Zero-energy scattering off a soft barrier

(a) In three dimensions H = −∇² + V (ħ²/2m = 1), with V = 6/r − 12 + 6r for r < 1 and V = 0 beyond. The regular zero-energy solution with ℓ = 0 has the radial part 1 − a/r outside. Enclose a.
(b) The regular zero-energy solution with ℓ = 1 has the radial part r(1 − a/r³) outside. The rest is as in (a).
(c) The regular zero-energy solution with ℓ = 2 has the radial part r²(1 − a/r⁵) outside. The rest is as in (a).

Bounds are rounded outwards (lower ones down, upper ones up). Gaps and percentages come from the rounded numbers as printed.

(a) Write that part as f. Then f + Kf = 1, where K takes each rⁿ in Vf to (n + 3 − rⁿ⁺²)/((n + 2)(n + 3)). K is positive for the product (f, g) = ∫Vfg r²dr, and a = (1, (1 + K)⁻¹1). The Born terms are mₖ = (1, Kᵏ1).

m₀ = (1, 1) = 3 − 4 + 3/2 = 1/2. As K ≥ 0, a ≤ 1/2 = 0.5.

K1 = 2 − 3r + 2r² − r³/2, so m₁ = (1, K1) = 6 − 14 + 15 − 9 + 3 − 3/7 = 4/7. Schwinger's a ≥ 2(1, g) − (g, (1 + K)g) with constant g gives a ≥ m₀²/(m₀ + m₁) = (1/2)²/(15/14) = 7/30 > 0.23333.

m₂ = (K1, K1) = 12 − 40 + 135/2 − 72 + 52 − 180/7 + 135/16 − 5/3 + 3/20 = 1187/1680. The same step on m₀ − a = (1, K(1 + K)⁻¹1) gives a ≤ m₀ − m₁²/(m₁ + m₂) = 1/2 − (4/7)²/(2147/1680) = 7349/30058 < 0.24450.

K²1 = 57/20 − 6r + 7r² − 5r³ + 9r⁴/4 − 3r⁵/5 + r⁶/14, so m₃ = (K1, K²1) = 171/10 − 639/10 + 507/4 − 3369/20 + 3261/20 − 3333/28 + 2319/35 − 335/12 + 243/28 − 2907/1540 + 9/35 − 3/182 = 53233/60060. With g spanned by 1 and K1, the matrix of 1 + K is M = [[15/14, 2147/1680], [2147/1680, 382673/240240]], and b = (m₀, m₁) gives a ≥ b·M⁻¹b = 7/30 + (−629/25200)²/(29637313/432432000) > 0.24242.

So 0.24242 ≤ a ≤ 0.24450, a gap of 0.86% of a itself. Numerically (uncertified) a ≈ 0.242500. On the same scale the lower bounds 0.23333 and 0.24242 miss it by 3.8% and 0.033%, and the upper bounds 0.50000 and 0.24450 by 106% and 0.82%. The partial sums of the Born series Σ(−1)ᵏmₖ are 0.500, −0.0714, 0.635 and −0.251, and it diverges, since its terms have begun to grow.

(b) Write that part as rf. Then f + Kf = 1, where K takes each rⁿ in Vf to ((n + 5)/3 − rⁿ⁺²)/((n + 2)(n + 5)). K is positive for the product (f, g) = (1/3)∫Vfg r⁴dr, and a = (1, (1 + K)⁻¹1).

m₀ = (1, 1) = 1/2 − 4/5 + 1/3 = 1/30. As K ≥ 0, a ≤ 1/30 < 0.033334.

K1 = 2/3 − 3r/2 + 6r²/5 − r³/3, so m₁ = (1, K1) = 1/3 − 17/15 + 73/45 − 127/105 + 7/15 − 2/27 = 1/189. Schwinger's a ≥ 2(1, g) − (g, (1 + K)g) with constant g gives a ≥ m₀²/(m₀ + m₁) = (1/30)²/(73/1890) = 21/730 > 0.028767.

m₂ = (K1, K1) = 2/9 − 52/45 + 1493/540 − 1237/315 + 12941/3600 − 4376/2025 + 934/1125 − 92/495 + 1/54 = 13897/12474000. The same step on m₀ − a = (1, K(1 + K)⁻¹1) gives a ≤ m₀ − m₁²/(m₁ + m₂) = 1/30 − (1/189)²/(79897/12474000) < 0.028963.

So 0.028767 ≤ a ≤ 0.028963, a gap of 0.68% of a itself. Numerically (uncertified) a ≈ 0.0289488. On the same scale the lower bound misses it by 0.63%, and the upper bounds 0.033334 and 0.028963 by 15% and 0.049%. The partial sums of the Born series Σ(−1)ᵏmₖ are 0.0333, 0.0280 and 0.0292.

(c) Write that part as r²f. Then f + Kf = 1, where K takes each rⁿ in Vf to ((n + 7)/5 − rⁿ⁺²)/((n + 2)(n + 7)). K is positive for the product (f, g) = (1/5)∫Vfg r⁶dr, and a = (1, (1 + K)⁻¹1).

m₀ = (1, 1) = 1/5 − 12/35 + 3/20 = 1/140. As K ≥ 0, a ≤ 1/140 < 0.0071429.

K1 = 2/5 − r + 6r²/7 − r³/4, so m₁ = (1, K1) = 2/25 − 54/175 + 171/350 − 83/210 + 57/350 − 3/110 = 2/5775. Schwinger's a ≥ 2(1, g) − (g, (1 + K)g) with constant g gives a ≥ m₀²/(m₀ + m₁) = (1/140)²/(173/23100) = 33/4844 > 0.0068125.

m₂ = (K1, K1) = 4/125 − 24/125 + 1809/3500 − 142/175 + 9921/12250 − 7074/13475 + 1689/7840 − 93/1820 + 3/560 = 29/1121120. The same step on m₀ − a = (1, K(1 + K)⁻¹1) gives a ≤ m₀ − m₁²/(m₁ + m₂) = 1/140 − (2/5775)²/(569/1528800) < 0.0068207.

So 0.0068125 ≤ a ≤ 0.0068207, a gap of 0.12% of a itself. Numerically (uncertified) a ≈ 0.00682032. On the same scale the lower bound misses it by 0.11%, and the upper bounds 0.0071429 and 0.0068207 by 4.7% and 0.0056%. The partial sums of the Born series Σ(−1)ᵏmₖ are 0.00714, 0.00680 and 0.00682.